One qubit and one mode with anisotropic coupling

With Pauli matrices X, Y, Z and an untruncated oscillator a, in units of a's quantum,
H = 1.5Z + a†a + [(1.5X − 0.75iY)a† + h.c.].
Bound the ground energy E from below, by sums of squares and by constraints on the ground state's moments.

Bounds are rounded outwards (lower ones down, upper ones up). Gaps and percentages come from the printed numbers, unless stated otherwise.

H is real and commutes with Z(−1)^(a†a). A Ritz state with up to 16 quanta gives E ≤ −2.52105, which is S ≈ 1.02 below the uncoupled level at −1.500. Dropping the square A†A with A = 1.5X − 0.75iY + a leaves −2.8125 − 0.75Z, so E ≥ −3.5625, a gap of 1.0 S.

Any other squares A†A may be dropped too, if what remains acts on the qubit alone. Letting A combine a, a† and qubit operators of the same symmetry gives −2.9312, closing 61% of that gap. Further terms in A, the best pair first:
Za and Za†: −2.5866, 94% closed.

Rounded, such a certificate is H = R + Σ Qᵢⱼvᵢ†vⱼ, with Q positive semidefinite and given by its lower triangle:
v = (X, iY, a, a†, Za, Za†),
Q = [1.26; −0.69, 1.26; 0.68, −0.31, 0.44; 0.07, 0.07, 0, 0.06; −0.3, 0.68, −0.06, 0, 0.44; 0.07, 0.07, 0, 0.06, 0, 0.06].
Expanding reproduces H's terms with oscillators, here up to adjoints:
Xa: 0.68 + 0.07 + 0.68 + 0.07 = 1.5
iYa: 0.3 + 0.07 + 0.31 + 0.07 = 0.75
a†a: 0.44 + 0.06 + 0.44 + 0.06 = 1
Za†a: −2·0.06 + 2·0.06 = 0
What remains is R = −2.64, so E ≥ −2.64. This short version closes 89% of the first gap.

Allowing every A that is linear in the oscillator is the same as minimizing ⟨H⟩ over moments of degree 2 with all ⟨A†A⟩ ≥ 0, and gives −2.5866. An eigenstate also has ⟨[H, O]⟩ = 0, which that optimum violates. For example, with shares from unrounded bounds:
[H, Xa] = −1.5 − 0.75Z − Xa + 3iYa + 1.5(Za² − Za†a) has the mean 0.27. Imposed alone, it closes 25% of what is left.
[H, iYa] = −0.75 − 1.5Z + 3Xa − iYa − 3(Za² + Za†a) has the mean −0.27. Imposed alone, it closes 1.2% of what is left.
A ground state has ⟨O†[H, O]⟩ ≥ 0 as well, since O cannot lower its energy. One case limits the fourth moment:
O = a²: ⟨3Xa†²a − 1.5iYa†²a + 2a†²a²⟩ ≤ 0.

In the table O runs over the products whose commutator fits the degree, and ⟨Oᵢ†[H, Oⱼ]⟩ is a positive matrix.
constraints | moments | lower bound | gap/S | time
degree 2: squares | 7 | −2.5866 | 0.064 | 10 ms
and [H, O] | 7 | −2.5699 | 0.048 | 10 ms
and O†[H, O] | 7 | −2.5699 | 0.048 | 20 ms
degree 4: squares alone | 17 | −2.5866 | 0.064 | 30 ms
and O†[H, O] for O = a² | 17 | −2.5356 | 0.014 | 20 ms
and [H, O] | 17 | −2.5295 | 0.0083 | 20 ms
and O†[H, O] | 17 | −2.52185 | 7.8e-4 | 30 ms
Squares of degree 4 alone gain nothing, as their quartic terms cannot cancel. The solver's residuals are bounded with the ground state's ‖aᵏψ‖ ≤ 2.25ᵏ, which follows from taking those powers for O. Maximizing ⟨H⟩ under the last row's constraints gives E ≤ −2.508 with no trial state.

With ⟨H⟩ held below the Ritz bound, the sixth row encloses these moments of the equal mixture of ground states:
moment | first row's optimum (uncertified) | proved
⟨Z⟩ | −0.219 | [−0.31, −0.28]
⟨Xa⟩ | −1.358 | [−1.33, −1.28]
⟨iYa⟩ | −0.175 | [−0.10, −0.05]
⟨a²⟩ | 1.906 | [1.86, 1.93]
⟨a†a⟩ | 2.080 | [1.89, 1.99]